Stretching zero-point energy of fluorosulfuric acid

Consider the 5 bonds of fluorosulfuric acid (SMILES O=S(=O)(O)F), with the dihedral F–S–O–H near 85°, leaving out all other motion: 1 is O–S (1.607 Å, a = 2 Å⁻¹); 2 is O–S (1.443 Å, a = 2.25 Å⁻¹); 3 is O–S (1.434 Å, a = 2.26 Å⁻¹); 4 is S–F (1.608 Å, a = 1.92 Å⁻¹); 5 is O–H (0.975 Å, a = 2.31 Å⁻¹). With Δrᵢ a bond's extension and aᵢ its Morse parameter, let xᵢ = aᵢΔrᵢ ∈ ℝ, pᵢ = −i∂/∂xᵢ and yᵢ = 1 − exp(−xᵢ). Wilson's kinetic matrix and B3LYP/def2-SVP force constants, rounded and without couplings under 0.4%, give symmetric matrices g and f. In cm⁻¹, H = p·gp + y·fy, with

p·gp = 6.32p₁² + 8p₂² + 8.08p₃² + 5.21p₄² + 94.9p₅² − 1.6p₁p₂ − 1.4p₁p₃ − 0.57p₁p₄ − 3.2p₁p₅ − 3.1p₂p₃ − 1.3(p₂p₄ + p₃p₄),
y·fy = 31100y₁² + 53100y₂² + 55200y₃² + 31700y₄² + 37200y₅² + 1700y₁y₂ + 1200y₁y₃ + 3000y₁y₄ + 390y₁y₅ + 1100y₂y₄ − 700y₂y₅ + 950y₃y₄ − 750y₃y₅ − 520y₄y₅.

Bound its lowest eigenvalue E. All claims are about this model, not about experiment.

Bounds, including any figure marked "at least", are rounded outwards (lower ones down, upper ones up); within lower bounds, ε and d·η/2 are rounded up, and the bonds' energies down. The percentages below come from the printed numbers.

Uncoupled, each bond would be a Morse oscillator with energy √(gᵢᵢfᵢᵢ) − gᵢᵢ/4, in all 441.762 + 649.767 + 665.824 + 405.093 + 1855.179 = 4017.625. Since |2gᵢⱼpᵢpⱼ| ≤ ε(gᵢᵢpᵢ² + gⱼⱼpⱼ²) for ε = |gᵢⱼ|/√(gᵢᵢgⱼⱼ), and likewise for f, paying for the cross terms leaves the shares (0.673, 0.593, 0.608, 0.748, 0.934) of the gᵢᵢ and (0.91, 0.957, 0.964, 0.918, 0.969) of the fᵢᵢ. So E ≥ 345.88 + 489.8 + 510.05 + 335.78 + 1765.31 = 3446.82, and with one quantum in bond 4 the next level is at least 4112.55.

Completing a square with any vector field F(x) gives p·gp ≥ div F − F·g⁻¹F. Take F = N(y − η) for a matrix N with diagonal d, so that div F = Σdᵢ(1 − yᵢ), and put η = f⁻¹d/2. What remains is a quadratic form, and

E ≥ tr N − d·η/2 whenever f − Nᵀg⁻¹N ⪰ 0.

For N = diag(359, 521, 538.3, 347.2, 1835.3) that matrix has the pivots 9910, 15600, 10200, 3940, 2.11, and E ≥ 3600.8 − 27.19. The choice N = √(gf) makes the matrix vanish. Its trace is half the sum of the harmonic frequencies 789.5, 867.4, 1205.5, 1442.3, 3758.0, which before their rounding is at least 4031.277. It has d = (439.34, 646.62, 663.09, 403.51, 1878.72) and η = (0.00633, 0.00609, 0.00606, 0.00608, 0.0254), whose unrounded values give d·η/2 ≤ 30.435.

From above, take the product of exp(−bᵢ(1 − mᵢ)xᵢ + bᵢyᵢ), with b = (70.15, 81.47, 82.65, 78, 19.8) and means ⟨y⟩ = m = (0.00639, 0.00614, 0.0061, 0.00612, 0.0254). Its energy is 1993.60 (kinetic) + 1993.53 (variances) + 30.58 (m·fm). Ritz's method multiplies it by polynomials in y. Each distance below is to the best opposite bound, 4000.864 or 4000.883, relative to the anharmonic correction 30.435.

method | bound | distance | time
N diagonal | ≥ 3573.61 | 1400% | 20 ms
N on bonds that meet (19 entries) | ≥ 3989.4 | 38% | 40 ms
N full (25 entries) | ≥ 4000.842 | 0.13% | 10 ms
degree 0 (1 function) | ≤ 4017.8 | 56% | 30 ms
degree 2 (21 functions) | ≤ 4001.27 | 1.3% | 30 ms
degree 4 (126 functions) | ≤ 4000.893 | 0.095% | 50 ms
degree 6 (462 functions) | ≤ 4000.883 | 0.062% | 50 ms

Temple's inequality, with the variance 2.065 at degree 6 and the next level's bound 4112.55, gives E ≥ 4000.864. That beats the full N. So 4000.864 ≤ E ≤ 4000.883 for fluorosulfuric acid, and the uncoupled value is too high by at least 16.

Forcing some entries of N to zero, and maximizing its trace again, shows what the 5 kinds of pair with the largest |NᵢⱼNⱼᵢ| are worth; the loss is the fall in the lower bound. Couplings are relative to the geometric mean of the diagonal, and the correlation of the y's is the Ritz state's.

pairs | bonds | in g | in f | correlation | loss
(2,3) | O–S, O–S | −0.193 | 0 | −0.098 | 130
(1,2) | O–S, O–S | −0.113 | 0.021 | −0.069 | 52
(1,3) | O–S, O–S | −0.098 | 0.014 | −0.058 | 49
(3,4) | O–S, S–F | −0.100 | 0.011 | −0.057 | 50
(2,4) | O–S, S–F | −0.101 | 0.013 | −0.059 | 49

For other masses, recalculate the full N, and the Ritz value at degree 6 with b and m adapted to the new g. A deuteron on bond 5 makes g₅₅ = 50.31 and 3500.567 ≤ E ≤ 3500.610.

Gaps and ratios use the printed bounds unless stated. Intermediate decimals and uncertified values are each rounded from full precision. The final lower bound is from Temple's inequality.